Sturmian bounds for H₄³⁺ as a piece of the diamond lattice

Nuclei 1–4, each of charge 1, are fixed at (0,1,0), (1,0,1), (2,1,2) and (3,2,1), in units of 2/√3. An electron in ℝ³, at distances r₁, …, r₄ from them, has H = −½Δ − 1/r₁ − 1/r₂ − 1/r₃ − 1/r₄ in atomic units. We enclose its ground energy E.

Bounds are rounded outwards (lower ones down, upper ones up), and the ratios Mv/v up for E's lower bound and down for its upper one. Gaps and percentages of −E come from the printed bounds.

The point group C₂ makes the sites within {1,4} and {2,3} equivalent. The table gives the distances Rᵢⱼ, the potential of the other charges Zⱼ, and ⟨H⟩ (rounded up) in each nucleus's own 1s orbital. Distances, overlaps and matrices are shown rounded, but used unrounded.
site | to 1 | to 2 | to 3 | to 4 | Σ Zⱼ/Rᵢⱼ | 1s energy
1 | 0 | 2 | 3.27 | 3.83 | 1.07 | −1.53
2 | 2 | 0 | 2 | 3.27 | 1.31 | −1.74
Site 2 gives E ≤ −1.74, and merging all 4 units of charge gives E ≥ −8.

In the inner product of −½Δ + k²/2, k/rᵢ = Σₙ Pᵢₙ/n, where Pᵢₙ projects on the n² Sturmians of shell n about site i (hydrogen orbitals, all with exponent k). So H ≥ −k²/2 exactly when K = Σ ZᵢPᵢₙ/n is at most k (Birman–Schwinger). Past shell N, replacing 1/n by 1/(N+1) raises K and gives a lower bound on E, while replacing it by 0 gives an upper bound. As Σₙ Pᵢₙ = 1, either leaves a finite matrix.

For N = 1, K ≤ 2 + ½Σ ZᵢPᵢ₁, and that sum's nonzero eigenvalues are those of Mᵢⱼ = S(Rᵢⱼ)Zⱼ, with the overlap S(R) = (1+kR)e^(−kR). For a positive v, the top one lies between the least and greatest (Mv)ᵢ/vᵢ (Collatz–Wielandt). At k = 2.55, S(2) = 0.037, S(3.27) = 0.0023 and S(3.83) = 0.00062. Here are M, with its columns summed over equivalent sites, and a v:
M | 1,4 | 2,3 | v | Mv/v
1 | 1.001 | 0.039 | 1 | 1.041
2 | 0.039 | 1.037 | 1 | 1.077
So K ≤ 2 + 1.077/2 ≤ 2.55, and E ≥ −3.25125.
For the upper bound, K ≥ Σ ZᵢPᵢ₁. At k = 1.4, S(2) = 0.231, S(3.27) = 0.058 and S(3.83) = 0.030. Here are M, with its columns summed over equivalent sites, and a v:
M | 1,4 | 2,3 | v | Mv/v
1 | 1.030 | 0.289 | 2 | 1.462
2 | 0.289 | 1.231 | 3 | 1.423
So K reaches 1.423 ≥ 1.4, and E ≤ −0.98.

More shells, with k tuned, give these bounds in interval arithmetic. Only functions invariant under C₂ are needed, as the ground state is positive.
N | functions | tail 4/(N+1) | lower | upper | gap/(−E) | time
1 | 2 | 2 | −3.21 | −1.00 | 113% | 10 ms
2 | 10 | 4/3 | −2.26 | −1.41 | 43% | 10 ms
3 | 28 | 1 | −2.05 | −1.73 | 16% | 10 ms
4 | 60 | 4/5 | −2.00 | −1.88 | 6.1% | 10 ms
6 | 182 | 4/7 | −1.970 | −1.941 | 1.5% | 40 ms
8 | 408 | 4/9 | −1.964 | −1.950 | 0.72% | 0.1 s
12 | 1300 | 4/13 | −1.9605 | −1.9560 | 0.23% | 1.7 s
13 | 1638 | 2/7 | −1.9602 | −1.9565 | 0.19% | 2.5 s
From N = 8 to 13 the gap falls like N^−2.7. The upper bound passes site 2's −1.74 by N = 4. An uncertified Ritz calculation in 208 Gaussians gives −1.9588.

A cut only misprices the weight beyond it. Here, uncertified, are the N = 13 trial state's weights ⟨Pᵢₙ⟩ in percent, the Gaussians' ⟨1/rᵢ⟩ = −∂E/∂Zᵢ, and the same derivative of the N = 2 lower bound.
site | n=1 | 2 | 3 | 4 | 5 | n>5 | ⟨1/rᵢ⟩ | at N=2
1 | 9.1 | 18.0 | 29.7 | 24.4 | 9.7 | 9.1 | 0.480 | 0.763
2 | 37.2 | 30.9 | 19.2 | 7.7 | 2.2 | 2.8 | 0.798 | 1.07
So ⟨−½Δ⟩ ≈ −1.959 + 2×0.480 + 2×0.798 ≈ 0.60. Cutting only some sites from 8 shells to 2 drops the lower bound from −1.964 to −2.144 for {1,4} (9.2% of −E) and −2.024 for {2,3} (3.1%).

Changing the charge of {2,3}, at N = 8:
charge | E
0.25 | [−1.039, −1.027]
0.5 | [−1.2923, −1.2825]
0.75 | [−1.5958, −1.5865]
1 | [−1.964, −1.950]
1.25 | [−2.397, −2.372]
1.5 | [−2.889, −2.845]
E is concave in it, with slope −2⟨1/r₂⟩. So the chords from 1 to 0.75 and 1.25 prove 0.70 ≤ ⟨1/r₂⟩ ≤ 0.894.